A trapped atom with Weyl spin–orbit coupling

A spin-½ particle in three continuum dimensions has H = ½p² + ½r² + 0.25σ·p − 0.2σ·L, with Pauli matrices σ and ħ = m = 1. Enclose E, the lowest level of total angular momentum J = 3/2.

Bounds, including intermediate ones, are rounded outwards (lower ones down, upper ones up). Relative gaps and percentages come from the printed numbers.

The oscillator states (n, ℓ) in this sector have ℓ = 1 or 2, and energy 2n + ℓ + 3/2. On them σ·L = 1 and −3. The term in σ·p joins (n, 1) to (n, 2), with the squared element 0.0625(n + 5/2), and (n, 2) to (n + 1, 1), with 0.0625(n + 1). The sector is a chain with energies aᵢ and bonds bᵢ from i to i + 1:
i | n, ℓ | aᵢ | bᵢ²
0 | 0, 1 | 2.3 | 5/32
1 | 0, 2 | 4.1 | 0.0625
2 | 1, 1 | 4.3 | 7/32
3 | 1, 2 | 6.1 | 0.125
4 | 2, 1 | 6.3 | 9/32
5 | 2, 2 | 8.1 | 0.1875
6 | 3, 1 | 8.3 | 0.34375

Cutting the chain gives upper bounds. For lower bounds, Cauchy–Schwarz trades each bond b of the tail for shifts −w and −b²/w of its two sites. If the tail then stays above ε, there are at most as many levels below ε as negative pivots dᵢ = aᵢ − ε − bᵢ²/dᵢ₊₁.

Keep 3 sites, with w alternating between 0.057 and 0.032 from b₂ on. Site 3 becomes 6.1 − 0.032 − (7/32)/0.057 ≥ 2.230280, and site 4 becomes 6.3 − 0.057 − 0.125/0.032 ≥ 2.336750. Every two sites these rise by 0.90 and 0.047. At ε = 2.215698:
  d₂ = 2.084302 − 0.057 ≈ 2.0273
  d₁ = 1.884302 − 0.0625/2.0273 ≈ 1.8534728
  d₀ = 0.084302 − (5/32)/1.8534728 ≈ 0.00000079
With no negative pivots, E ≥ 2.215698. The plain cut at ε = 2.215736 has
  d₂ = 2.084264
  d₁ = 1.884264 − 0.0625/2.084264 ≈ 1.8542774
  d₀ = 0.084264 − (5/32)/1.8542774 ≈ −0.00000063
With one negative pivot, E ≤ 2.215736.

Keep 5 sites, with w alternating between 0.049 and 0.032 from b₄ on. Site 5 becomes 8.1 − 0.032 − (9/32)/0.049 ≥ 2.3282040816, and site 6 becomes 8.3 − 0.049 − 0.1875/0.032 ≥ 2.3916250000. Every two sites these rise by 0.72 and 0.047. At ε = 2.2156989097:
  d₄ = 4.0843010903 − 0.049 ≈ 4.03530109
  d₃ = 3.8843010903 − 0.125/4.03530109 ≈ 3.853324467
  d₂ = 2.0843010903 − (7/32)/3.853324467 ≈ 2.0275319285
  d₁ = 1.8843010903 − 0.0625/2.0275319285 ≈ 1.85347543517
  d₀ = 0.0843010903 − (5/32)/1.85347543517 ≈ 0.000000000016
With no negative pivots, E ≥ 2.2156989097. The plain cut at ε = 2.2156989134 has
  d₄ = 4.0843010866
  d₃ = 3.8843010866 − 0.125/4.0843011 ≈ 3.853696095
  d₂ = 2.0843010866 − (7/32)/3.853696095 ≈ 2.0275373993
  d₁ = 1.8843010866 − 0.0625/2.0275373993 ≈ 1.85347551464
  d₀ = 0.0843010866 − (5/32)/1.85347551464 ≈ −0.000000000070
With one negative pivot, E ≤ 2.2156989134.

In exact arithmetic, with gaps relative to the oscillator energy 1:
sites | first w | lower | upper | relative gap | seconds
1 | 0.085 | 2.214 | 2.301 | 0.087 | 0.03
2 | 0.032 | 2.2156 | 2.2171 | 0.0015 | 0.03
3 | 0.057 | 2.215698 | 2.215736 | 3.8e-5 | 0.03
4 | 0.032 | 2.21569889 | 2.21569921 | 3.2e-7 | 0.04
5 | 0.049 | 2.2156989097 | 2.2156989134 | 3.7e-9 | 0.04

The eigenstate's weights on sites 0 to 4 are about 0.9558, 0.0435, 6.6e-4, 9.7e-6 and 7.5e-8 (uncertified). Second-order perturbation theory from site 0 gives 2.3 − (5/32)/1.8 ≈ 2.21319, which is below the best lower bound by 0.25% of 1.

The lowest level at four values of J:
J | without σ·p | lower | upper
1/2 | 1.5 | 1.43464 | 1.43465
3/2 | 2.3 | 2.21569 | 2.21570
5/2 | 3.1 | 3.00345 | 3.00346
7/2 | 3.9 | 3.79483 | 3.79484
Of these, J = 1/2 is the lowest.